Rydberg blockade on a 25-site patch of the maple-leaf lattice, at detuning Δ = 1

25 atoms sit on a triangular grid of spacing 1 (dots are empty):
   1   2   3   4   .   .
 5   6   7   8   .   .
   9   .  10  11  12  13
14  15  16  17  18  19
  20  21  22   .  23   .
 .   .  24   .   .   .
   .  25   .   .   .   .
A radius of 1.9 blockades 83 pairs. No such pair may be doubly excited. In units of half the Rabi frequency, H = −Σ σˣᵢ − Δk on the allowed configurations, where k counts excited atoms and Δ = 1. Bound the lowest energy E₀.

Bounds, including those on Hψ/ψ, ⟨k⟩ and the cliques' levels, are rounded outwards (lower ones down, upper ones up). Widths come from the printed bounds.

Keeping the blockade only inside the cliques {1,2,5,6}, {3,4,7,8}, {9,14,15,20}, {10,11,16,17}, {12,13,18,19}, {21,24,25}, {22}, {23} enlarges the space, which can only lower the energy. Each clique is then a superatom whose drive grows as √size, with lowest level −(1 + √(1 + 4×4))/2 > −2.562, −(1 + √(1 + 4×3))/2 > −2.303 and −(1 + √(1 + 4×1))/2 > −1.619, so E₀ ≥ −5×2.562 − 2.303 − 2×1.619 = −18.351.

Off-diagonal elements are ≤ 0, so E₀ ≥ min Hψ/ψ for any ψ > 0 (Barta). The N(k) configurations with k excitations leave at most F(k) atoms free to be excited. Take ψ = 0.74ᵏ. Then Hψ/ψ (last column) is lowest for an excited set that leaves the most free:
k | N | such a set | its free atoms | F | −k/0.74 − k − 0.74F ≥
0 | 1 | {} | {1…25} | 25 | −18.5
1 | 25 | {25} | {1…20,22,23} | 22 | −18.64
2 | 217 | {13,23} | {1…11,14,15,16,20,21,22,24,25} | 19 | −18.77
3 | 827 | {13,23,25} | {1…11,14,15,16,20,22} | 16 | −18.9
4 | 1451 | {13,22,23,25} | {1…9,11,14,20} | 12 | −18.29
5 | 1177 | {13,20,22,23,25} | {1…8,11} | 9 | −18.42
6 | 438 | {3,11,13,22,23,25} | {1,5,9,14,20} | 5 | −17.81
7 | 63 | {1,3,11,13,22,23,25} | {14,20} | 2 | −17.94
8 | 3 | {1,3,11,13,14,22,23,25} | {} | 0 | −18.82
So this ψ gives E₀ ≥ −18.90. From above, ψ = 0.75ᵏ weights the rows by N×0.5625ᵏ ≈ 1, 14.1, 68.7, 147, 145, 66.3, 13.9, 1.12, 0.0301. The unrounded weights give ⟨k⟩ ≥ 3.490, so E₀ ≤ −(1 + 2/0.75)⟨k⟩ ≤ −12.79.

Now let ψ be any function of k. Barta gives E₀ ≥ −18.29 if every ratio r(k) = ψ(k+1)/ψ(k) has F(k)r(k) ≤ 18.29 − k − k/r(k−1). Rounding each down:
  r(0) = 18.29/25 → 0.731
  r(1) = (18.29 − 1 − 1/0.731)/22 → 0.723
  r(2) = (18.29 − 2 − 2/0.723)/19 → 0.711
  r(3) = (18.29 − 3 − 3/0.711)/16 → 0.691
  r(4) = (18.29 − 4 − 4/0.691)/12 → 0.708
  r(5) = (18.29 − 5 − 5/0.708)/9 → 0.691
  r(6) = (18.29 − 6 − 6/0.691)/5 → 0.721
  r(7) = (18.29 − 7 − 7/0.721)/2 → 0.79
and finally 18.29 − 8 − 8/0.79 ≈ 0.16 ≥ 0. This is a tridiagonal eigenproblem with squared off-diagonals (k+1)F(k) = 25, 44, 57, 64, 60, 54, 35, 16. Rayleigh's upper bound replaces F(k) by its mean (k+1)N(k+1)/N(k), giving 25, 2²×217/25 ≈ 34.7, 3²×827/217 ≈ 34.3, 4²×1451/827 ≈ 28.1, 5²×1177/1451 ≈ 20.3, 6²×438/1177 ≈ 13.4, 7²×63/438 ≈ 7.05, 8²×3/63 ≈ 3.05.

Barta's and Rayleigh's bounds, each optimized separately, with parameters counted after symmetry and widths relative to the 6.0854 that driving provably gains below −8:
  ψ(k), from the two tridiagonal eigenvalues (8 parameters): [−18.2812, −12.9294], 88%
  a factor per excited atom (25 parameters, 0.3 s): [−16.8719, −13.9862], 47%
  × a function of k (32 parameters, 0.2 s): [−15.9233, −14.0042], 32%
  × a factor per free atom (55 parameters, 2 s): [−14.5125, −14.0743], 7.2%
  eigenvector (all 4202 configurations): [−14.0855, −14.0854]

Elsewhere ψ(k) gives [−5.38, −4.67] at Δ = −4, [−14.01, −10.01] at Δ = 0, [−23.49, −17.87] at Δ = 2 and [−160.81, −160.15] at Δ = 20. For large Δ the ends approach −8Δ − 16/Δ and −8Δ − 3.05/Δ.